Temple and Schur bounds for Ni₄Cr as a ring of 5 with second-neighbour bonds

Sites 1, 2, 4, 5 are Ni²⁺ (s = 1); site 3 is Cr³⁺ (s = 3/2). H = Σ J Sᵢ·Sⱼ over 10 bonds (model values, cm⁻¹):
J = 12 on 1–2, 1–4, 2–3, 2–4, 3–4, 4–5
J = 10 on 1–5
J = 8 on 1–3, 2–5, 3–5
Bound E(S), the lowest energy of total spin S, and find the ground state's spin.

Bounds are rounded outwards (lower ones down, upper ones up), and the squared elements w and the terms of Schur's sum are rounded up. Errors and differences come from the printed numbers.

With S(…) summing spins, H is H₀ = 8 S₁·S₃ + 12 S(1,3)·S₂ + 8 S(1,2,3)·S₅ + 12 S(1,2,3,5)·S₄ plus V = 2 S₁·S₅. If S(1,3), S(1,2,3) and S(1,2,3,5) have spins a, b and c, H₀ has Kambe's levels ε = −2 a(a+1) + 2 b(b+1) − 2 c(c+1) + 6 S(S+1) − 55. Also 2 S₁·S₅ ≥ −2×1×(1 + 1) = −4.

By Weyl, a sector's nth level is at least its nth ε − 4; ρ is this bound for n = 2. Its first Kambe state has ⟨H⟩ = η ≥ E, where each bond of V adds J × projection factors × the dot product of the groups it joins. V's squared elements w to other states follow from 6j symbols, and only nonzero ones are listed. Temple gives E ≥ η − Σw/(ρ − η) if η < ρ. The Schur complement gives E ≥ L if L < ρ and Σ w/(ε − 4 − L) ≤ η − L.

S = 1/2, 12 multiplets: (a, b, c) = (5/2, 3/2, 3/2) at ε = −68, (3/2, 1/2, 3/2) at −64, (5/2, 3/2, 1/2) at −62, (3/2, 1/2, 1/2) at −58, …
  η = −68 + 2×(14/25)×(−1) = −69.12, and ρ = −68.
  To (3/2, 1/2, 3/2) at −64: w = 2²×3/4 = 3
  To (3/2, 3/2, 3/2) at −58: w = 2²×24/625 = 0.1536
  To (5/2, 5/2, 3/2) at −58: w = 2²×84/625 = 0.5376
  To (3/2, 5/2, 3/2) at −48: w = 2²×9/2500 = 0.0144
  Temple: E ≥ −69.12 − 3.7056/1.12 ≥ −72.429, worse than Weyl's −72.
  Schur: L = −70.435 works, as 3/2.435 + 0.1536/8.435 + 0.5376/8.435 + 0.0144/18.435 ≤ 1.2321 + 0.0183 + 0.0638 + 0.0008 = 1.315 ≤ 1.315.

S = 3/2, 18 multiplets: (a, b, c) = (5/2, 3/2, 5/2) at ε = −60, (5/2, 3/2, 3/2) at −50, (3/2, 3/2, 5/2) at −50, (5/2, 5/2, 5/2) at −50, …
  η = −60 + 2×(14/25)×(3/2) = −58.32, and ρ = −54.
  To (3/2, 3/2, 5/2) at −50: w = 2²×54/625 = 0.3456
  To (5/2, 5/2, 5/2) at −50: w = 2²×392/1875 < 0.8363
  To (3/2, 5/2, 5/2) at −40: w = 2²×7/1250 = 0.0224
  Temple: E ≥ −58.32 − 1.2043/4.32 ≥ −58.599.
  Schur: L = −58.58 works, as 0.3456/4.58 + 0.8363/4.58 + 0.0224/14.58 ≤ 0.0755 + 0.1826 + 0.0016 = 0.2597 ≤ 0.26.

Diagonalization certifies −69.67913 ≤ E(1/2) ≤ −69.67912. Errors from that upper end, relative to η − E ≈ −69.12 + 69.67912 = 0.55912, with Schur and Ritz keeping the lowest Kambe states exactly:
  Weyl: ≥ −72 (415%)
  Temple: ≥ −72.429 (492%)
  1 state: ≥ −70.435 (135%), ≤ −69.12 (100%)
  2 to 3 states: ≥ −69.698 (3.4%), ≤ −69.615 (11%)
  7 states: ≥ −69.67960 (0.086%), ≤ −69.6757 (0.61%)
  10 states: ≥ −69.67942 (0.054%), ≤ −69.6773 (0.33%)
  11 states: ≥ −69.67913 (<0.01%), ≤ −69.67912 (<0.01%)
Second-order perturbation theory, −69.12 − 3/4 − 0.1536/10 − 0.5376/10 − 0.0144/20 ≈ −69.940, is too low by 47% of η − E.

For other spins Weyl gives E(5/2) ≥ −38 from (5/2, 5/2, 7/2), E(7/2) ≥ 0 from (5/2, 7/2, 9/2), E(9/2) ≥ 54 from (5/2, 7/2, 9/2), and no less for the rest. So S = 1/2 is lowest, by between −58.58 + 69.67912 = 11.09912 and −58.32 + 69.67913 = 11.35913 cm⁻¹.